A Schur complement for the quantum Fredrickson–Andersen model on a star with three arms

The bonds ⟨ij⟩ are 1–2, 1–3, 1–4. Each site is 0 or 1 (excited, at energy δ), and at least one is excited. A site flips with amplitude −g times its number of excited neighbours. Enclose the lowest eigenvalue E₀ for
  (a) g = 2; δ = 3 on site 1 and −4 elsewhere
  (b) g = 1; δ = −4

Bounds, including intermediate ones, are rounded outwards (lower ones down, upper ones up). Percentages come from the rounded numbers as printed.

(a) No off-diagonal element is positive, so by Perron–Frobenius some ground state is nonnegative and has every symmetry. Up to the site permutations (2 3 4) and (2 3), the amplitudes (with their weights) are ψ₁ on 1000 (1), ψ₂ on 0100 (3), ψ₃ on 1100 (3), ψ₄ on 0110 (3), ψ₅ on 1110 (3), ψ₆ on 0111 (1), ψ₇ on 1111 (1). The weight w counts the configurations that share an amplitude. H is symmetric for the squared norm Σ wψ², and ⟨H⟩ = Σ wψ(Hψ)/Σ wψ². On the amplitudes, H acts as
  (Hψ)₁ = 3ψ₁ − 6ψ₃
  (Hψ)₂ = −4ψ₂ − 2ψ₃
  (Hψ)₃ = −2ψ₁ − 2ψ₂ − ψ₃ − 4ψ₅
  (Hψ)₄ = −8ψ₄ − 4ψ₅
  (Hψ)₅ = −4ψ₃ − 4ψ₄ − 5ψ₅ − 2ψ₇
  (Hψ)₆ = −12ψ₆ − 6ψ₇
  (Hψ)₇ = −6ψ₅ − 6ψ₆ − 9ψ₇

Single out ψ₆, which has the lowest diagonal entry. Call its index a, and write Hₐₖ for the coefficient of ψₖ in (Hψ)ₐ. The block Q of the other amplitudes has no positive off-diagonal element. So for any positive vector u, it exceeds the diagonal matrix of the ratios dₖ = (Qu)ₖ/uₖ by a sum of squares. Eliminating those amplitudes then proves H ≥ E, if E is below every dₖ and Σₖ HₐₖHₖₐ/(dₖ − E) ≤ Hₐₐ − E. With u = (1, …, 1) the ratios are −3, −6, −9, −12, −15, −15, and E = −19.7 passes:
  36/(−15 + 19.7) ≤ 7.6596 ≤ −12 + 19.7 = 7.7.

With u = (1, 1, 1, 1, 2, 8) the ratios are −3, −6, −13, −16, −17, −21/2, and E = −17.3 passes:
  36/(−21/2 + 17.3) ≤ 5.2942 ≤ −12 + 17.3 = 5.3.

For an upper bound, ψ = (0, 0, 1, 2, 4, 21, 18) has Hψ = (−6, −2, −17, −32, −68, −360, −312) and ⟨H⟩ = (−51 − 192 − 816 − 7560 − 5616)/(3 + 12 + 48 + 441 + 324) = −4745/276 ≤ −17.1920. Second-order perturbation theory, Hₐₐ − Σₖ HₐₖHₖₐ/(Hₖₖ − Hₐₐ), gives −12 − 12 = −24, provably too low.

Hence −17.3 ≤ E₀ ≤ −17.1920, a gap of 2.1% of the trial energy's depth below the best unsymmetrized configuration (at −12). Numerically (uncertified) E₀ ≈ −17.1990, so the lower bound has 94% of the slack.

(b) Now
  (Hψ)₁ = −4ψ₁ − 3ψ₃
  (Hψ)₂ = −4ψ₂ − ψ₃
  (Hψ)₃ = −ψ₁ − ψ₂ − 8ψ₃ − 2ψ₅
  (Hψ)₄ = −8ψ₄ − 2ψ₅
  (Hψ)₅ = −2ψ₃ − 2ψ₄ − 12ψ₅ − ψ₇
  (Hψ)₆ = −12ψ₆ − 3ψ₇
  (Hψ)₇ = −3ψ₅ − 3ψ₆ − 16ψ₇

Single out ψ₇. With u = (1, …, 1) the ratios are −7, −5, −12, −10, −16, −12, and E = −18.56 passes:
  3/(−16 + 18.56) + 9/(−12 + 18.56) ≤ 2.5439 ≤ −16 + 18.56 = 2.56.

With u = (1, 1, 1, 1, 2, 4) the ratios are −7, −5, −14, −12, −14, −12, and E = −18.18 passes:
  3/(−14 + 18.18) + 9/(−12 + 18.18) ≤ 2.1741 ≤ −16 + 18.18 = 2.18.

For an upper bound, ψ = (0, 0, 1, 1, 5, 12, 25) has Hψ = (−3, −1, −18, −18, −89, −219, −451) and ⟨H⟩ = (−54 − 54 − 1335 − 2628 − 11275)/(3 + 3 + 75 + 144 + 625) = −7673/425 ≤ −18.0541. Second-order perturbation theory gives −16 − 3/4 − 9/4 = −19, provably too low.

Hence −18.18 ≤ E₀ ≤ −18.0541, a gap of 6.1% of the trial energy's depth below the best unsymmetrized configuration (at −16). Numerically E₀ ≈ −18.0572, so the lower bound has 98% of the slack.